Diffusion coefficient of a two-lane exclusion process

Each site of an infinite chain is a rung, with no particle (0), one in the upper (U) or lower (L) lane, or both (2). Strings of adjacent sites change at these rates:
U0 ⇌ 0U: 2 both ways
UL ⇌ 02: 4 both ways
20 ⇌ LU: 4 both ways
2L ⇌ L2: 8 both ways
L0 ⇌ 0L: 1 both ways
LU ⇌ 02: 2 both ways
20 ⇌ UL: 2 both ways
2U ⇌ U2: 4 both ways
U ⇌ L: 1 forward, 1/3 back
In equilibrium the sites are independent, and 0, U, L, 2 have probabilities 3/8, 1/8, 3/8, 1/8. Particles are conserved, so there is no gap: if nothing else is conserved, hydrodynamics predicts that a wave of small wave number k relaxes at the rate Dk². Bound the Green–Kubo coefficient D.

Bounds are rounded outwards (lower ones down, upper ones up). Percentages come from the printed bounds, and the one after “at least” is rounded down.

The density is 3/4, and the particle number's variance per site is χ = 7/16. By the Varadhan–Spohn formula, Dχ is the infimum of ΣPc(d + δG)². The sum is over the forward moves, of probability P, rate c and particle displacement d, and δG is the change in any weighted count G of local patterns. G = 0 gives Dχ ≤ (3/64)(2) + (3/64)(4) + (3/64)(4) + (3/64)(8) + (9/64) + (3/64)(2) + (3/64)(2) + (1/64)(4) = 79/64, so D ≤ 79/28.

Upper bounds. Let N count a pattern, with * for any site. Scaling one count optimally removes b²/A, where b = ΣPc·d·δG and A = ΣPc·δG². For G = N(2L) − N(L2), the flux Pc splits by (d, δG), apart from (0, 0), as (0, −1): 7/512, (0, 1): 7/512, (1, −2): 393/4096, (1, −1): 477/2048, (1, 0): 2533/4096, (1, 1): 285/1024, (1, 2): 9/1024. The distinct gains from a pattern of up to 2 sites that contains no 0, alone or less its mirror image:
G | b | A | D ≤
N(UL) | −3/512 | 637/1024 | 2.822
N(U2) | −3/256 | 3/16 | 2.820
N(L2) | 33/512 | 421/1024 | 2.799
N(LU) − N(UL) | 3/256 | 1439/2048 | 2.821
N(2U) − N(U2) | 3/128 | 463/1024 | 2.819
N(2L) − N(L2) | −33/256 | 1961/2048 | 2.782
Together, N(2L) − N(L2) and N(LU) − N(UL) have A = [[1961,731], [731,1439]]/2048 and b = (−33/256, 3/256). The weights −A⁻¹b = (0.174, −0.105) remove b·A⁻¹b, and give D ≤ 2.768.

Lower bounds. Take other reversible rates a, of either sign, on the same moves, such that forward minus backward rates in a window equal h(window less its last site) − h(window less its first). Then ΣPa·δG = 0 for every G, and Cauchy–Schwarz gives Dχ ≥ (ΣPad)²/Σ(Pa²/c).
With each rule padded to 2 sites (an odd extra site goes on the right), take a = 3 for U0→0U, 5 for UL→02, 5 for 20→LU, 7 for 2L→L2, 1 for L0→0L, 3 for LU→02, 3 for 20→UL, 5 for 2U→U2, and otherwise 0. Then h = 3[U] + [L] + 8[2], where brackets test a pattern. So Dχ ≥ (23/16)²/(893/512), and D ≥ 2.708.

Optimizing over all patterns, or all such rates, within a window:
sites | independent choices of a | D ≥ | D ≤ | seconds
2 | 4 | 2.708 | 2.768 | <0.01
3 | 10 | 2.718 | 2.755 | 0.1
4 | 51 | 2.733 | 2.750 | 1
5 | 192 | 2.738 | – | 2

So 2.738 ≤ D ≤ 2.750, a width of 0.44% of the upper bound. The uncorrelated estimate G = 0 is too high by at least 2.5%. With the same rates at other densities (a on 4 sites, G on 3):
density | bound from G = 0 | D ≥ | D ≤
19/140 | 1.446 | 1.436 | 1.439
7/20 | 1.832 | 1.799 | 1.806
5/4 | 4.465 | 4.346 | 4.384
33/20 | 5.872 | 5.801 | 5.828